Lower bounds from spin-reflection positivity for a 12-site piece of the triangular lattice in the attractive Hubbard model

The sites, with one orbital each, lie on a triangular grid:

         1
   2   3   4   5   6
 7       8   9  10
  11  12

The 18 nearest-neighbour bonds are 2–3–4–5–6, 8–9–10, 11–12, 1–3, 1–4, 2–7, 3–8, 4–8, 4–9, 5–9, 5–10, 6–10, 7–11 and 8–12. The Hamiltonian is H = −t Σ hᵢⱼ + U Σ nᵢ↑nᵢ↓, where hᵢⱼ = Σσ (c†ᵢσ cⱼσ + h.c.) hops along a bond. Here t = 1 and U = −8, so energies are in units of t.

E(N) is the lowest energy of this finite lattice model with N electrons. We certify E(10) and its even neighbours.

Bounds are rounded outwards (lower ones down, upper ones up), unless marked ≈. Differences and percentages come from the printed numbers, and errors marked < are rounded up.

Every multiplet of 10 electrons has a state with five of each spin. Its amplitudes form a 792×792 matrix W, indexed by the up and down occupations a and b. H acts as L(W) = TW + WT + D∘W, where T is the one-body operator for five spinless fermions, ∘ multiplies entries and D(a, b) = −8a·b. So D is minus a Gram matrix.

Replacing a Hermitian W by |W| can't raise that term and changes no other, so some lowest state has W₀ ⪰ 0 (Lieb). If W ≻ 0 and L(W) ⪰ eW, then E(10) tr(W₀W) = tr(W₀L(W)) ≥ e tr(W₀W). This matrix form of Barta's bound needs only 792×792 factorizations for 627,264 amplitudes. The one-electron levels are −3.591, −2.217, −1.540, −1.119, −0.242, −0.049, 0.691, 1, 1.253, 1.650, 1.899 and 2.265. W = 1 has L(W) = 2T − 40, so the lowest five give e ≈ 2×(−8.709) − 40 = −57.418. The best determinant found gives −43.80704 and a converged Lanczos vector −45.35119. Errors below are measured from the latter, as shares of the correlation energy between the two, 1.54415.

The matrix exp(−βT) is a number-projected BCS state, and multiplying its entries by exp(−gD), a Gutzwiller factor, keeps it positive. With tr W² = 1 and δ = 10⁻⁷ added to the diagonal, the largest e and the Rayleigh quotient bracket E(10) (a dash is below −100):

β | g = 0 | g = 0.05 | g = 0.1 | g = 0.2 | g = 0.3
0.1 | [−51.6, −43.0] | [−53.3, −42.2] | [−54.5, −41.5] | [−57, −40.7] | [−57, −40.3]
0.2 | [−47.6, −44.45] | [−50.0, −43.7] | [−52.0, −42.8] | [−54.7, −41.4] | [−57, −40.6]
0.3 | [−61, −44.56] | [−47.5, −44.55] | [−49.9, −43.7] | [−53.5, −42.0] | [−56, −40.9]
0.5 | [–, −42.9] | [−54.3, −44.77] | [−47.0, −44.78] | [−51.5, −42.9] | [−54.4, −41.5]
1 | [–, −38.6] | [−81, −42.9] | [−52.2, −44.84] | [−49.2, −44.1] | [−52.8, −42.2]
2 | [–, −35.9] | [−100, −40.9] | [−65, −43.8] | [−53.7, −44.37] | [−53.7, −42.5]

The best lower bound here, at β = 0.5 and g = 0.1, errs by 107%, and the best upper bound, at β = 1 and g = 0.1, by 33%. Lanczos vectors grown from W = 1 needn't be positive, so δ is tuned for their lower bounds.

steps | least eigenvalue of W | δ | E(10) ≥ | error | E(10) ≤ | error
4 | −0.005 | 0.03 | −48.02 | 173% | −44.696 | 42%
8 | −0.007 | 0.03 | −48.52 | 205% | −45.172 | 12%
12 | −0.007 | 0.1 | −51.66 | 409% | −45.301 | 3.3%
16 | −0.005 | 0.03 | −51.90 | 424% | −45.338 | 0.85%
24 | −5×10⁻⁴ | 0.003 | −48.35 | 194% | −45.35050 | 0.045%
32 | −5×10⁻⁵ | 3×10⁻⁴ | −47.72 | 153% | −45.35112 | 0.0045%
48 | 9×10⁻⁶ | 3×10⁻⁵ | −46.21 | 56% | −45.35119 | <0.0007%

After 156 Lanczos steps, W's eigenvalues begin 0.379, 0.328, 0.210, 0.201 and 0.196. With δ = 10⁻⁹ it proves −45.35122 ≤ E(10) ≤ −45.35119, in 8.4 s. Other sectors go the same way.

N | size of W | free electrons | E(N) ≥ | E(N) ≤ | E(N) − E(N − 2)
4 | 66 | −11.616 | −19.7438 | −19.7437 | –
6 | 220 | −14.696 | −28.5843 | −28.5842 | [−8.8406, −8.8404]
8 | 495 | −16.934 | −37.1250 | −37.1249 | [−8.5408, −8.5406]
10 | 792 | −17.418 | −45.3513 | −45.3511 | [−8.2264, −8.2261]
12 | 924 | −17.516 | −53.2604 | −53.2603 | [−7.9093, −7.9090]
14 | 792 | −16.134 | −60.8830 | −60.8829 | [−7.6227, −7.6225]

So at N = 10 the next pair costs 0.3168 to 0.3174 more than the last, against 0.386 for free electrons.